Temple and Lehmann bounds for the cosh potential in the d wave

In the continuum in three dimensions, H = −∇² + V(r) (ħ = 1, mass ½), with V(r) = 0.5 cosh(r). Bound the lowest level E with ℓ = 2, using N-term polynomials in r² times r³ e^(−0.4r²) as reduced radial functions. Errors are relative to the kinetic energy.

Bounds are rounded outwards (lower ones down, upper ones up), and Temple's parameter ρ is rounded down. Errors and the gap come from the printed numbers; errors marked "under" are worst cases, rounded up.

Temple's bound, E ≥ ⟨H⟩ − σ²/(ρ − ⟨H⟩) with σ² = ⟨H²⟩ − ⟨H⟩², follows from (H − E)(H − ρ) ≥ 0. It needs a ρ above ⟨H⟩ and no higher than the rest of this sector's spectrum. Interval arithmetic shows V ≥ −1.052 + 0.6561r². That harmonic potential, a constant plus b²r² with b = 0.81, adds b(4n + 7) to that constant for n nodes. It therefore has its second level at −1.052 + 0.81·11 ≈ 7.858, so take ρ = 7.858. For reference, node counting gives 5.02054019 < E < 5.02054021, with a kinetic energy near 2.69. The tables give the N-term Ritz upper bound, that state's variance and Temple bound, and Lehmann's lower bound. Brackets give errors from the middle of the node count's interval.

For u = r³ e^(−0.4r²), Hu/u = 5.6 − 0.64r² + 0.5 cosh(r). ⟨r²⟩ = 35/8 = 4.375 and ⟨cosh(r)⟩ ≈ 4.48582686, so ⟨H⟩ ≈ 5.0429134. The square is 31.36 − 7.168r² + 0.4096r⁴ + 0.25 cosh²(r) + 5.6 cosh(r) − 0.64r² cosh(r), so ⟨H²⟩ ≈ 31.36000 − 31.36000 + 10.08000 + 7.01479 + 25.12063 − 16.63969 ≈ 25.57573 and σ² ≈ 0.14475. Temple subtracts 0.14475/2.8151 ≈ 0.05142.
With u normalized and r²u added, the matrices of 1, H and H² are S ≈ [[1, 4.375], [4.375, 24.6094]], H ≈ [[5.04291, 21.7498], [21.7498, 141.168]] and G ≈ [[25.5757, 108.267], [108.267, 875.933]]. From the unrounded entries, Ritz's equation is λ² − 13.7071λ + 43.6747 ≈ 0. Lehmann's bound, the best Temple bound in the span, is the root below ρ of det(G − ρH − λ(H − ρS)), here λ² − 15.3182λ + 51.5583 ≈ 0.
N | Ritz | its σ² | its Temple bound | Lehmann
1 | 5.043 (0.83%) | 0.145 | 4.991 (1.1%) | 4.991 (1.1%)
2 | 5.038 (0.65%) | 0.1495 | 4.984 (1.4%) | 4.993 (1.0%)
3 | 5.02083 (0.011%) | 0.00659 | 5.0185 (0.076%) | 5.0187 (0.068%)
4 | 5.02082 (0.010%) | 0.00556 | 5.0188 (0.065%) | 5.0192 (0.050%)
6 | 5.0205442 (0.00015%) | 0.000115 | 5.020503 (0.0014%) | 5.020511 (0.0011%)
8 | 5.020540242 (under 2×10⁻⁶%) | 2.98×10⁻⁶ | 5.0205391 (0.000041%) | 5.02053930 (0.000033%)
At N = 8 (2.0 s), the Ritz state's innermost 1% of probability carries 4% of σ², and its outermost 1% carries 83%. The node count's ρ = 8.53 would take Lehmann's bound to 5.02053948 (0.000027%).

With ρ = 7.858, the table gives at best 5.02053930 ≤ E ≤ 5.020540242, a gap of 0.000035%.